Ground-state bootstrap of two coupled Kerr oscillators with two-photon driving

Bosonic modes a and b have, with no cut-off on the number of quanta,
  H = a†²a² + (a†² + a²) + b†²b² + (b†² + b²) − (a†²b + b†a²).
Bound its lowest eigenvalue E₀ on both sides.

Bounds, including derived ones, are rounded outwards (lower ones down, upper ones up). Widths and growth factors come from the printed numbers, and keep two significant digits.

Means are taken in a ground state, averaged over a → −a and complex conjugation, so they are real. The equations of motion are
  [a, H] = 2a†a² − 2a†b + 2a†
  [b, H] = 2b†b² − a² + 2b†
Stationarity, ⟨[O, H]⟩ = 0, gives
  O = b: 2⟨b†b²⟩ − ⟨a²⟩ + 2⟨b⟩ = 0
  O = a²: 4⟨a†a³⟩ − 4⟨a†ab⟩ + 2⟨a²⟩ + 4⟨a†a⟩ − 2⟨b⟩ + 2 = 0
  O = b²: 4⟨b†b³⟩ − 2⟨a²b⟩ + 2⟨b²⟩ + 4⟨b†b⟩ + 2 = 0
  O = b†a²: 4⟨a†b†a³⟩ − 2⟨b†²a²b⟩ + ⟨a†²a²⟩ − 4⟨a†b†ab⟩ − 2⟨a²b⟩ + 2⟨b†a²⟩ + 4⟨a†ab⟩ − 2⟨b†b⟩ + 2⟨b⟩ = 0
No operator lowers the ground energy, so ⟨O†[H, O]⟩ ≥ 0:
  O = a: −2⟨a†²a²⟩ + 2⟨b†a²⟩ − 2⟨a²⟩ ≥ 0
  O = a†: 2⟨a†²a²⟩ − 2⟨b†a²⟩ + 2⟨a²⟩ + 4⟨a†a⟩ ≥ 0
  O = b: −2⟨b†²b²⟩ + ⟨b†a²⟩ − 2⟨b²⟩ ≥ 0
  O = b†: 2⟨b†²b²⟩ − ⟨b†a²⟩ + 2⟨b²⟩ + 4⟨b†b⟩ ≥ 0
  O = a†a: 4⟨b†a²⟩ − 4⟨a²⟩ ≥ 0
  O = a†b: 2⟨a†²b†a²b⟩ − 2⟨a†b†²ab²⟩ + ⟨a†b†a³⟩ − 2⟨b†²a²b⟩ + 2⟨b†a²b⟩ − 2⟨a†ab²⟩ + 4⟨a†b†ab⟩ − 2⟨b†²b²⟩ + ⟨b†a²⟩ − 2⟨b²⟩ ≥ 0

For a short certificate, H equals −4.3 + v†Gv, where the positive pivots of G's Gaussian elimination show that it is a sum of squares:
  v = (b², a², b†b, b, b†, 1), G = [0.637, 0, 0, 0.296, 0, 0.942; 0, 1, 0, −1, 0, 1; 0, 0, 0.363, −0.188, −0.108, −0.818; 0.296, −1, −0.188, 1.2379, 0.058, −0.138; 0, 0, −0.108, 0.058, 0.0351, 0.246; 0.942, 1, −0.818, −0.138, 0.246, 4.2649], pivots ≈ 0.64, 1.0, 0.36, 0.0030, 0.0015, 0.025
So E₀ ≥ −4.3.

By themselves, squares O†O with O above degree 2 add nothing, since their leading terms can't cancel. They count in the rows that impose both ⟨O†O⟩ ≥ 0 and ⟨O†[H, O]⟩ ≥ 0. The table has the least and greatest ⟨H⟩ that the constraints allow, for all O up to a degree, from exactly checked semidefinite duals. The width between them is relative to 0.269, the best upper bound's gain over the best coherent state, whose energy is about −3.5.

constraints | free moments | lower | upper | width | seconds
squares only | 21 | −3.926 | none | — | 0.03
both, degree 2 | 31 | −3.926 | −1.552 | 8.8 | 0.07
both, degree 3 | 69 | −3.815 | −3.566 | 0.93 | 0.4
both, degree 4 | 127 | −3.76940 | −3.680 | 0.33 | 4
both, degree 5 | 209 | −3.769246891 | −3.7608 | 0.031 | 40

A trial state with 30 oscillator states a mode gives E₀ ≤ −3.769246890. With constraints left out at degree 4, each bound's distance from the opposite end of the best interval, [−3.769246891, −3.769246890], grows by the factor in brackets:

restriction | lower | upper
O above degree 2 only annihilates | −3.835 (×430) | −3.544 (×2.5)
O above degree 2 has at most one creation operator | −3.7763 (×46) | −3.651 (×1.3)
no O above degree 2 mixes modes | −3.803 (×220) | −3.587 (×2.0)
⟨O†[H, O]⟩ ≥ 0 only to degree 3, stationarity kept | −3.76947 (×1.5) | −3.671 (×1.1)
⟨O†O⟩ only to degree 3 | −3.795 (×170) | −3.615 (×1.7)

With ⟨H⟩ at most the trial state's energy, the constraints bound other means, beside uncertified values.

mean of | certified at degree 4 | an optimum with squares only
a†a | [1.9098, 1.9138] | 2.23
b†b | [1.53233, 1.53258] | 1.65
a†²a² | [3.2182, 3.2195] | 3.41
a†² + a² | [−2.79089, −2.78997] | −2.79
a†b†ab | [2.7033, 2.7107] | 3.61

The best coherent state, rounded to a = 0.5 + 1.2i and b = −0.3 + 1.2i, gives E₀ ≤ −3.477. The ratio ⟨a†²a²⟩/⟨a†a⟩² is in [0.8786, 0.8827], so the number distribution is narrower than Poisson's. The covariance of a†a and b†b is negative, in [−0.230, −0.215].